Weighted clusters for the spin-1 bilinear-biquadratic model on a modulated kagome lattice, J = (1, 0.2, 0.6), b = 0.5

Spins 1 sit on an infinite kagome lattice with a periodic pattern of couplings. Its 2D cell has six sites (A1, A2, B1, B2, C1, C2), and B1(0,−1) is B1 shifted by (0,−1) cells. Each cell's twelve bonds form three symmetry classes:
class 1, J₁ = 1: A1–B1, A1–B2, A2–B1(0,−1), A2–B2 (making chains)
class 2, J₂ = 0.2: A1–C1, A1–C2, A2–C1(1,−1), A2–C2(1,0) (making chains)
class 3, J₃ = 0.6: B1–C1, B1–C1(1,0), B2–C2, B2–C2(1,0) (making chains)
H = Σ J [Sᵢ·Sⱼ + b (Sᵢ·Sⱼ)²] counts each bond once, with b = 0.5 and ħ = 1. Bound the ground-state energy per site, e.

Bounds are rounded outwards (lower ones down, upper ones up). Unless stated otherwise, gaps and percentages come from the printed numbers.

Let c₁, c₂, c₃ be the means of ⟨S·S⟩ over each class and q₁, q₂, q₃ those of ⟨(S·S)²⟩ over each class. Then e = (2/3)c₁ + (2/15)c₂ + 0.4 c₃ + (1/3)q₁ + (1/15)q₂ + 0.2 q₃. One bond has S·S = −2, −1, 1 at total spin 0, 1, 2, with levels 0, −0.5, 1.5 in class 1; 0, −0.1, 0.3 in class 2; 0, −0.3, 0.9 in class 3. Term by term, e ≥ −(2/3) × 0.5 − (2/3) × 0.1 − (2/3) × 0.3 = −0.6000.

Any state bounds e from above. These repeat a unit along the given cell vectors, perhaps with commuting or disjoint gates on top, so that interval arithmetic can evaluate them on the infinite lattice.
optimized unit | repeated by | e ≤
six unentangled spins | (1,0) (0,1) | 0.1994
two 9-site clusters | (1,0) (0,3) | 0.0186
two 9-site clusters joined by six 3-site gates | (1,0) (0,3) | −0.0375

For Anderson's cluster bound, spread one cell's total couplings, 4 for c₁, 0.8 for c₂, 2.4 for c₃, 2 for q₁, 0.4 for q₂ and 1.2 for q₃, over the matching terms in a cluster, to make an operator W. Averaged over its symmetry copies, ⟨W⟩ = 6e in the ground state, so e ≥ λ/6 for its lowest eigenvalue λ. The weights can be tuned, and other terms added with weights that cancel over equivalent places, since neither changes that average. These are six of 48 clusters tried with tuned weights, each the best trade-off of bound and simplicity in its size range, except V, picked as a weaker contrast:
I, a triangle with one of its six neighbours: A1, B1, C1, A2(0,1)
II, B1 with its four neighbours: B1, C1, C1(1,0), A1, A2(0,1)
III, a triangle with four of its six neighbours: A1, B1, C1, B2, C2, C1(1,0), A2(0,1)
IV, a class-1 bond with its five neighbours and one further site: A1, B1, C1, B2, C2, C1(1,0), A2(0,1), B2(0,1)
V, A1 with its four neighbours and three further sites: A1, B1, B2, C1(1,0), C2(1,0), A1(1,0), C1, C2
VI, A1 with its four neighbours and five further sites: A1, B1, B2, C1(1,0), C2(1,0), A1(1,0), C1, C2, A2, A2(0,1)

The table has certified lower bounds on e, with the number of free weights in brackets. The gap is from a row's best bound to the best trial state's energy, relative to 0.8375, that state's depth below the infinite-temperature energy 0.8.
cluster | sites | bonds by class | equal weights | tuned weights | added pair terms | added four-site terms | gap | seconds
I | 4 | 2+1+1 | −0.3329 | −0.3057 (2) | none free | none free | 32% | <0.1
II | 5 | 2+2+2 | −0.1756 | none free | none free | none free | 16% | <0.1
III | 7 | 3+3+3 | −0.2438 | −0.1156 (12) | −0.1149 (16) | −0.1145 (28) | 9.2% | 0.9
IV | 8 | 4+3+3 | −0.2223 | −0.1128 (14) | −0.1115 (26) | −0.1100 (80) | 8.7% | 9
V | 8 | 2+4+4 | −0.2820 | −0.2277 (4) | −0.2273 (6) | none free | 23% | 0.8
VI | 10 | 4+6+4 | −0.1287 | −0.1056 (8) | −0.1049 (12) | not run | 8.0% | 24
On VI, tuned weights close 25% of the gap from −0.1287 and added pair terms 0.77%. The 7 sites of III beat the 8 of V by 0.1128.

Number the sites of VI from 1 to 10. Each row's terms share its weight evenly.
for | terms | equal weight | mean in a ground state of that W | tuned weight
c₁ | 1–2, 1–3 | 2 | −0.830 | 2.449
c₁ | 2–10, 3–9 | 2 | −0.907 | 1.551
c₂ | 1–7, 1–8 | 4/15 | −0.249 | 0.643
c₂ | 4–6, 5–6 | 4/15 | −0.785 | 0.034
c₂ | 4–10, 5–9 | 4/15 | −0.764 | 0.123
c₃ | 2–4, 3–5 | 1.2 | −0.651 | 1.246
c₃ | 2–7, 3–8 | 1.2 | −0.661 | 1.154
q₁ | 1–2, 1–3 | 1 | 1.401 | 1.211
q₁ | 2–10, 3–9 | 1 | 1.238 | 0.789
q₂ | 1–7, 1–8 | 2/15 | 1.093 | 0.483
q₂ | 4–6, 5–6 | 2/15 | 1.382 | 0.126
q₂ | 4–10, 5–9 | 2/15 | 1.070 | −0.209
q₃ | 2–4, 3–5 | 0.6 | 1.312 | 0.634
q₃ | 2–7, 3–8 | 0.6 | 1.427 | 0.566
Equal weights let c₂ be −0.785 on 4–6 but −0.249 on the equivalent 1–7. Tuning gives these two terms the weights 0.017 and 0.32, and both means become −0.504 in a mixture of the tuned W's lowest states. For total Sᶻ = 0, 1, 2, 3, 4, W's lowest levels are −0.6337, −0.6337, −0.6259, −0.5884, −0.5396, and no other sector goes below the least of them. With these rounded weights, interval Cholesky factorization proves W ≥ −0.6337, so e ≥ −0.1057. The table's −0.1056 comes from a separate certificate, with the weights tuned to seven decimals.

That optimum still tells apart operators that the lattice makes equivalent. Added terms equalize the sets (a), (b) and (c) in turn, each the best of up to four tried, using three of the four further free weights.
set | added terms | mean just before its turn | weight
(a) | S·S on 1–4, 1–5 | 0.168 | −0.048
(a) | S·S on 7–10, 8–9 | 0.271 | 0.048
(b) | (S·S)² on 1–4, 1–5 | 1.267 | 0.065
(b) | (S·S)² on 7–10, 8–9 | 1.218 | −0.065
(c) | S·S on 4–5 | −0.593 | 0.013
(c) | S·S on 7–8 | −0.658 | −0.013
The 14 earlier weights are now 2.475, 1.525, 0.642, 0.038, 0.12, 1.249, 1.151, 1.282, 0.718, 0.49, 0.103, −0.193, 0.722, 0.478. With this rounding, W ≥ −0.6289, so e ≥ −0.1049, a gain of 0.0008. With unrounded weights, the three steps bring 58%, 34% and 8% of the gain.

So −0.1049 ≤ e ≤ −0.0375, which is 0.2369 to 0.3043 below the unentangled state's 0.1994. Diagonalizing 12 sites with periods (2,0) (0,1) gives an uncertified −0.0906.
uncertified mean | optimum of cluster VI | best trial state | difference × coefficient in e
c₁ | −0.8223 | −0.9232 | −0.0673
c₂ | −0.5184 | −0.0693 | 0.0599
c₃ | −0.7034 | −0.7569 | −0.0214
q₁ | 1.3558 | 1.5086 | 0.0509
q₂ | 1.1453 | 1.1363 | −0.0006
q₃ | 1.3280 | 1.5563 | 0.0457
The last column adds up to 0.0672, which differs from cluster VI's gap of 0.0674 owing to rounding.

Retuning cluster IV, without added terms, at other values of b gives these bounds, beside some of its uncertified means:
b | e ≥ | q₁ | q₂ | q₃
−0.1 | −1.4642 | 2.43 | 1.01 | 2.13
0.1 | −0.9508 | 2.34 | 1.00 | 2.07
0.3 | −0.4633 | 1.83 | 1.04 | 1.66
0.7 | 0.1892 | 1.22 | 1.14 | 1.20
0.9 | 0.4708 | 1.15 | 1.14 | 1.15
1.3 | 1.0043 | 1.08 | 1.11 | 1.09
Used as a trial state at another b, the original ground state has energy e + ((2/3)q₁ + (2/15)q₂ + 0.4 q₃)(b − 0.5), which can't be below that row's bound. Since e ≤ −0.0375, b = 1.3 gives (2/3)q₁ + (2/15)q₂ + 0.4 q₃ ≥ (1.0043 + 0.0375)/0.8 ≥ 1.302 and b = 0.3 gives (2/3)q₁ + (2/15)q₂ + 0.4 q₃ ≤ (−0.4633 + 0.0375)/(−0.2) ≤ 2.129.